Temple and Lehmann bounds for a Coulomb-plus-square-root potential for bottom–charm mesons in the p wave

In the continuum in three dimensions, H = −0.4∇² + V(r), in GeV and GeV⁻¹, for a reduced mass of 1.25, with V(r) = −0.2/r + 0.7√r. Bound the lowest level E with ℓ = 1, using N-term polynomials in r times r² e^(−0.9r) or in r² times r² e^(−0.15r²) as reduced radial functions. Errors are relative to the kinetic energy.

Bounds are rounded outwards (lower ones down, upper ones up), and Temple's parameter ρ is rounded down. Errors and the gap come from the printed numbers.

Temple's bound, E ≥ ⟨H⟩ − σ²/(ρ − ⟨H⟩) with σ² = ⟨H²⟩ − ⟨H⟩², follows from (H − E)(H − ρ) ≥ 0. It needs a ρ above ⟨H⟩ and no higher than the rest of this sector's spectrum. Interval arithmetic shows V + 0.8/r² ≥ 2.0442 + 0.020570004/sinh²(0.21r) − 1.288136304 sech²(0.21r). That Pöschl–Teller potential, a constant plus 0.4[α²s(s − 1)/sinh²(αr) − α²b(b + 1) sech²(αr)] with α = 0.21, s = 1.69 and b = 8.06, adds 0.4[−α²(b − s − 2n)²] to that constant for n nodes. It therefore has its second level at 2.0442 + 0.4[−(0.21·4.37)²] ≈ 1.7073, so take ρ = 1.7. For reference, node counting gives 1.35427385 < E < 1.35427386, with a kinetic energy near 0.324. The tables give the N-term Ritz upper bound, that state's variance and Temple bound, and Lehmann's lower bound. Brackets give errors from the middle of the node count's interval.

For u = r² e^(−0.9r), Hu/u = 1.24/r − 0.324 + 0.7√r. ⟨1/r⟩ = 9/20 = 0.45 and ⟨√r⟩ = 105√5 √π/256 ≈ 1.62558346, so ⟨H⟩ ≈ 1.3719084. The square is 1.5376/r² − 0.80352/r + 1.736/√r + 0.104976 − 0.4536√r + 0.49r, so ⟨H²⟩ ≈ 0.4151520 − 0.3615840 + 1.1288052 + 0.1049760 − 0.7373647 + 1.3611111 ≈ 1.911096 and σ² ≈ 0.028963. Temple subtracts 0.028963/0.32809 ≈ 0.08828.
With u normalized and ru added, the matrices of 1, H and H² are S ≈ [[1, 2.77778], [2.77778, 9.25926]], H ≈ [[1.37191, 3.81694], [3.81694, 13.4001]] and G ≈ [[1.9111, 5.2431], [5.2431, 19.6875]]. From the unrounded entries, Ritz's equation is λ² − 3.17370λ + 2.47187 ≈ 0. Lehmann's bound, the best Temple bound in the span, is the root below ρ of det(G − ρH − λ(H − ρS)), here λ² − 4.94360λ + 4.83372 ≈ 0.
N | Ritz | its σ² | its Temple bound | Lehmann
1 | 1.372 (5.5%) | 0.0290 | 1.283 (22%) | 1.283 (22%)
2 | 1.372 (5.5%) | 0.03052 | 1.278 (24%) | 1.342 (3.8%)
3 | 1.35754 (1.0%) | 0.00362 | 1.3469 (2.3%) | 1.3529 (0.42%)
4 | 1.35451 (0.073%) | 0.000986 | 1.3516 (0.83%) | 1.35332 (0.29%)
6 | 1.354340 (0.020%) | 0.000210 | 1.35373 (0.17%) | 1.35409 (0.057%)
8 | 1.3542753 (0.00045%) | 0.0000158 | 1.354229 (0.014%) | 1.354258 (0.0049%)
At N = 8 (80 ms), the Ritz state's innermost 1% of probability carries 83% of σ², and its outermost 1% carries 3%. The node count's ρ = 1.723 would take Lehmann's bound to 1.3542650 (0.0027%).

For u = r² e^(−0.15r²), Hu/u = −0.2/r + 0.6 + 0.7√r − 0.036r². ⟨1/r⟩ = 2√30/(15√π) ≈ 0.412026, ⟨√r⟩ ≈ 1.63481 and ⟨r²⟩ = 25/3 ≈ 8.33333, so ⟨H⟩ ≈ 1.36196. The square is 0.04/r² − 0.24/r − 0.28/√r + 0.36 + 0.84√r + 0.5044r − 0.0432r² − 0.0504r^(5/2) + 0.001296r⁴, so ⟨H²⟩ ≈ 0.008000 − 0.098886 − 0.176617 + 0.360000 + 1.373238 + 1.385505 − 0.360000 − 0.755281 + 0.126000 ≈ 1.861959 and σ² ≈ 0.007024. Temple subtracts 0.007024/0.3380 ≈ 0.02078.
Adding r²u gives S ≈ [[1, 8.33333], [8.33333, 97.2222]], H ≈ [[1.36196, 11.4406], [11.4406, 144.798]] and G ≈ [[1.86196, 15.7919], [15.7919, 219.723]]. From the unrounded entries, Ritz's equation is λ² − 3.1152062λ + 2.3875532 ≈ 0. Lehmann's is λ² − 3.382043λ + 2.737167 ≈ 0.
N | Ritz | its σ² | its Temple bound | Lehmann
1 | 1.3620 (2.4%) | 0.00702 | 1.341 (4.1%) | 1.341 (4.1%)
2 | 1.3612 (2.1%) | 0.00687 | 1.340 (4.4%) | 1.341 (4.1%)
3 | 1.3558 (0.47%) | 0.00280 | 1.3476 (2.1%) | 1.3499 (1.3%)
4 | 1.35521 (0.29%) | 0.00209 | 1.3491 (1.6%) | 1.3500 (1.3%)
6 | 1.35455 (0.085%) | 0.000960 | 1.3517 (0.79%) | 1.3521 (0.67%)
8 | 1.35439 (0.036%) | 0.000546 | 1.3528 (0.45%) | 1.3529 (0.42%)
At N = 8 (0.1 s), the Ritz state's innermost 1% of probability carries 63% of σ², and its outermost 1% carries 6%.

With ρ = 1.7, the tables give at best 1.354258 ≤ E ≤ 1.3542753, a gap of 0.0053%.